Ground state of 27 particles with the inverse-cube repulsion 1/r³ on an open cylinder

27 identical classical particles lie on the cylinder ρ = 1, 0 ≤ z ≤ 8 (ρ is the distance from the z axis). Each of the 351 pairs adds v = 1/r³, with r the straight-line distance. Enclose the lowest energy E₀ over all configurations.

Bounds are rounded outwards (lower ones down, upper ones up). Gaps come from the printed bounds.

The tangent in r² at r = 5.94 gives v ≥ 0.011928 − 0.00020285r² (rounded outwards). All points lie in a ball of squared radius 17, so Σ_pairs r² ≤ 12393, and E₀ ≥ 1.6. A regular 27-gon at ρ = 1 has the distances 0.232, 0.461, 0.684, 0.898, 1.099, 1.286, 1.455, 1.604, 1.732, 1.836, 1.916, 1.97, 1.997. Unrounded, they give v = 79.9, 10.2, 3.12, 1.38, 0.753, 0.471, 0.325, 0.242, 0.192, 0.161, 0.142, 0.131, 0.126, so E₀ ≤ 2623.

The best of 600 numerical descents (point group C2), with its particles grouped by place on the meridian, and with distances and energies from the unrounded positions:
particles | ρ | z | azimuths φ (°) | nearest r | Σv within
4 | 1 | 0 | 0 93 182 265 | 1.33 to 1.44 | 1.679
3 | 1 | 1.17 to 1.3 | 46 141 310 | 1.36 to 1.46 | 0.743
1 | 1 | 1.61 | 230 | 1.361 | 0
3 | 1 | 2.43 to 2.8 | 85 178 348 | 1.42 to 1.47 | 0.729
1 | 1 | 3.204 | 275 | 1.417 | 0
3 | 1 | 3.78 to 4.22 | 20 116 211 | 1.46 to 1.5 | 0.711
1 | 1 | 4.796 | 316 | 1.417 | 0
3 | 1 | 5.2 to 5.57 | 53 147 243 | 1.42 to 1.47 | 0.729
1 | 1 | 6.39 | 1 | 1.361 | 0
3 | 1 | 6.7 to 6.83 | 91 185 281 | 1.36 to 1.46 | 0.743
4 | 1 | 8 | 50 139 231 326 | 1.33 to 1.44 | 1.679
Pairs between rows add 23.193. The total, verified and rounded up, gives E₀ ≤ 30.21.

Let K(x, x′) = Σ_m K_m(s, s′) cos m(φ − φ′), s being the place on the meridian. If each K_m is a positive semidefinite form in a few functions of s, then Σ_ij K, with i = j included, is a sum of squares. Subtracting it and sharing the one-body terms among the pairs gives E₀ ≥ 351 min [v − 2K(x, x′) + W(x) + W(x′)] with W = −K(x, x)/26. With functions adapted to the trial configuration above, a semidefinite program picks K at sampled positions, and the minimum is then bounded rigorously on small cells that cover all positions. Its dual, the relaxed optimum, is a pair distribution that no configuration need have. The table gives its (uncertified) particle count and mean z in zones cut midway between the rows above, omitting zones with under 0.01 and merging neighbours whose means nearly coincide. Gaps are relative to 27a|v′(a)| = 28.3, with a = 1.42 the median nearest distance.
functions for m = 0, 1, … | relaxed optimum | lower bound | gap | seconds
7 4 | 6.84 at 0.01, 0.1 at 1.17, 0.51 at 1.93, 4.25 at 2.25, 0.07 at 3.4, 3.49 at 4.01, 0.07 at 4.6, 4.7 at 5.8, 0.11 at 6.82, 6.86 at 7.99 | 18.9 | 40% | 6.6
8 7 4 | 5.69 at 0.02, 0.82 at 1.12, 4.03 at 2.03, 1.72 at 3.25, 2.56 at 4.01, 1.57 at 4.75, 2.91 at 5.85, 1.22 at 6.19, 0.78 at 6.88, 5.7 at 7.98 | 24.56 | 20% | 5.9
12 10 9 6 | 4.87 at ≈0, 2.06 at 1.33, 1.64 at 1.67, 2.45 at 2.64, 1.17 at 3.31, 2.79 at 4.03, 1.05 at 4.73, 2.41 at 5.37, 1.74 at 6.35, 1.95 at 6.68, 4.87 at 8 | 29.09 | 4.0% | 6.5
13 12 12 12 11 7 | 4.43 at 0.01, 3.63 at 1.37, 3.29 at 2.63, 0.55 at 3.32, 3.21 at 4, 0.56 at 4.7, 3.28 at 5.38, 3.62 at 6.63, 4.43 at 7.99 | 29.67 | 1.9% | 18
13 12 12 12 12 9 4 | 4.42 at 0.01, 3.66 at 1.37, 3.17 at 2.62, 0.72 at 3.24, 3.08 at 4, 0.74 at 4.77, 3.14 at 5.39, 3.65 at 6.63, 4.42 at 7.99 | 29.70 | 1.8% | 13

A harmonic costs nothing on a thin ring where its own sum vanishes. On the trial's first row of 4, the unrounded angles give Σ_ij cos m(φ − φ′) = 0.02, 0.02, 0.15, 15.41, 0.37, 0.16 for m = 1 to 6. Of the best kernel's gap of 0.51 (with shares from unrounded values), 27% is the trial's Σ_ij K, led by m = 0 (15%), m = 1 (5%) and m = 2 (4%). Passing from sampled positions to whole cells loses 19%, and the rest is pairs above the minimum.

The number n of particles with 1.5 < z < 6.5 is 13 in the trial and 11.44 in the best kernel's relaxed optimum. Adding up the table's zones by their means would give 10.85, but the cut runs through a zone. Once n is fixed, pairs with two, one or no particles there can have separate minima. For n = 13 a new kernel gives 78 × 0.08481 + 182 × 0.08451 + 91 × 0.0845 ≥ 29.68. One more kernel is made for n = 0 to 12 together and one for n = 14 to 27 together (40 s in all), and each n takes the best bound from any kernel, the earlier ones included:
n | E, at least
0 to 1 | 29.71
2 to 14 | 29.70
15 | 29.71
16 to 17 | 29.72
18 | 29.73
19 | 29.74
20 | 29.75
21 | 29.76
22 | 29.77
23 | 29.78
24 | 29.79
25 | 29.80
26 | 29.81
27 | 29.82
No value of n is ruled out. In all, 29.70 ≤ E₀ ≤ 30.21, a gap of 1.8% against the tangent's 101%.